Bose–Hubbard model on the honeycomb lattice with second neighbours at filling 1

Each site of the infinite honeycomb lattice with second neighbours (short bonds to first and long bonds to second neighbours) holds any number of bosons, n = b†b. A site has 3 short bonds and 6 long bonds.
H = −Σ_short K_ij − ¼ Σ_long K_ij + Σ u_i, with K_ij = b_i†b_j + h.c. and u = 10n(n − 1).
Bound e, the lowest energy per site at mean density ⟨n⟩ = 1.

Bounds and percentage ranges are rounded outwards (lower ends down, upper ends up). Gaps and other percentages come from the printed numbers.

Anderson's bound writes H as a sum of overlapping cluster Hamiltonians h, each at least its lowest level. A chemical potential handles the density: replacing u by v = u − 1.1n shifts e by −1.1. Each h conserves N = Σ n, so small N can be diagonalized (levels at or near the minimum are rounded down, to certified floors). For the tail of large N, h is bounded by a sum of one-site floors, since ±K_ij ≤ n_i + n_j.
A short bond has h = −K₁₂ + (2/9)(v₁ + v₂). On |1, 1⟩, |2, 0⟩ (symmetrized) it is [−22/45, −2; −2, 178/45]. For N = 0…2 the lowest levels are 0, −1.244, −1.2564. For whole n the floor is (20/9)n² − (52/15)n ≥ 3n − 191/45 on each end, so h ≥ 3N − 382/45, which is at least 0.5111 from N = 3 on.
A long bond has 1/4 times the h of a short bond.
So e ≥ 1.1 + 3/2 × (−1.2564) + 3 × (−0.3141) ≥ −1.727.

For the star of bonds around a site, let h be 0.65u − 5.31n at the centre, plus the mean of 0.26u − 1.71n − 1.5K over its 3 short neighbours, plus the mean of 0.09u − 0.37n − 0.75K over its 6 long neighbours. For N = 0…13 the lowest levels are 0, −5.48, −6.347, −7.038, −7.53, −7.677, −7.797, −7.894, −7.967, −8.013, −8.0213, −7.925, −7.78, −7.597, and none is below −7.378 from there to N = 23. For whole n the floor is 6.5n² − 14.06n ≥ 0.7n − 8.26 on the centre, (13/15)n² − (581/300)n ≥ 0.7n − 271/150 on each of 3 tips and 0.15n² − (101/300)n ≥ 0.7n − 1.76 on each of 6 tips, so h ≥ 0.7N − 24.24, which is at least −7.44 from N = 24 on. The stars add up to H with u replaced by u − 7.39n, so e ≥ 7.39 − 8.0213 ≥ −0.632.

Trial states bound e from above. The best Gutzwiller product of one-site states that was found has probabilities P(0), P(1), … ≈ 0.068, 0.864, 0.067, 0.001, <0.001, … with |⟨b⟩| = 0.59. From its unrounded amplitudes, on-site energy 1.3742 and hopping −1.5865 give e ≤ −0.212. Products of clusters of 2 sites, holding 1/3 of the short bonds, give −0.260. Those of 3 sites, holding 4/9 of the short bonds and 1/9 of the long bonds, give −0.282. Those of 4 sites, holding 1/2 of the short bonds and 1/4 of the long bonds, give −0.298. A pair gas starts from n = 1 everywhere, with energy 0. Exciting a bond to (|2, 0⟩ + |0, 2⟩)/√2 costs Δ = 20, with matrix element τ = 2 and 1/2 on short and long bonds. Let ψ be the square root of a distribution that excites disjoint bonds with weight y² each, y = 0.095 and 0.024. As ψ ≥ 0 and no off-diagonal element of H is positive, other hops can be dropped, and a bond that is excited with probability w adds at most w(Δ − 2τ/y). The monomer–dimer recursion gives w ≥ 0.008582 and 0.0005433. With 3/2 and 3 bonds per site that adds at most −0.319, so e ≤ −0.319.

In the table, a cluster's bonds first have equal weights within a class, each with its share of its ends. Then each u, n and bond gets its own weight. The chemical potential is optimized for every entry. Sectors up to the listed N are certified one by one, on symmetric states, which hold the lowest level by Perron–Frobenius. A 4-clique is four mutually bonded sites. Gaps from the reweighted bounds to −0.319 are relative to T = 0.610, the size of the retained hopping energy in the pair gas.
clusters | sites | N ≤ | states in the largest sector | e ≥ (equal) | e ≥ (reweighted) | gap | seconds
bonds | 2, 2 | 24 | 13 | −1.727 | −1.727 | 231% | 0.1
triangles | 3, 3, 3 | 6 | 16 | −1.265 | −1.231 | 150% | 0.1
4-cliques | 4 | 8 | 41 | −1.004 | −0.995 | 111% | 0.06
stars | 10 | 27 | 171645 | −0.686 | −0.632 | 51% | 280

Once averaged over the lattice's symmetries, a state has the same ⟨n⟩, ⟨u⟩ and ⟨K⟩ throughout each class, and reweighting exploits that. The optimum of the equally weighted stars has these uncertified averages:
part | averages | its best share of the class's u or K
α: 1 site of degree 9 | ⟨n⟩ = 1.00, ⟨u⟩ = 1.24 | 0.65
β: 3 sites of degree 1 | ⟨n⟩ = 1.00, ⟨u⟩ = 0.85 | 0.26
γ: 6 sites of degree 1 | ⟨n⟩ = 1.00, ⟨u⟩ = 0.40 | 0.09
3 short bonds α–β | ⟨K⟩ = 0.86 | 1.00
6 long bonds α–γ | ⟨K⟩ = 0.49 | 1.00
After reweighting, ⟨u⟩ = 1.09 on sites, ⟨K⟩ = 0.84 on short bonds and ⟨K⟩ = 0.61 on long bonds. Leaving the weights of n or of u unoptimized gives −0.652 or −0.686. With all weights free, also making equivalent sites agree on every P(n) up to n = 4 adds nothing visible. At the reweighted optimum (−0.632) the 10-site cluster has N = 10. Thus −0.632 ≤ e ≤ −0.319, and the Gutzwiller bound is too high by 17% to 69% of T.

With the hopping scaled by s, using reweighted 4-cliques:
s | e ≥ | Gutzwiller e ≤ | its largest |⟨b⟩|
1/4 | −0.048 | 0.000 | 0
1/2 | −0.212 | 0.000 | 0
3/4 | −0.523 | 0.000 | 0
5/4 | −1.615 | −0.724 | 0.73
3/2 | −2.351 | −1.395 | 0.80
2 | −4.057 | −2.998 | 0.87
As e is concave in s, the true hopping energy at s = 1 is at least (−4.057 + 0.319)/1 = −3.738 and at most (−0.319 + 0.048)/0.75 < −0.361.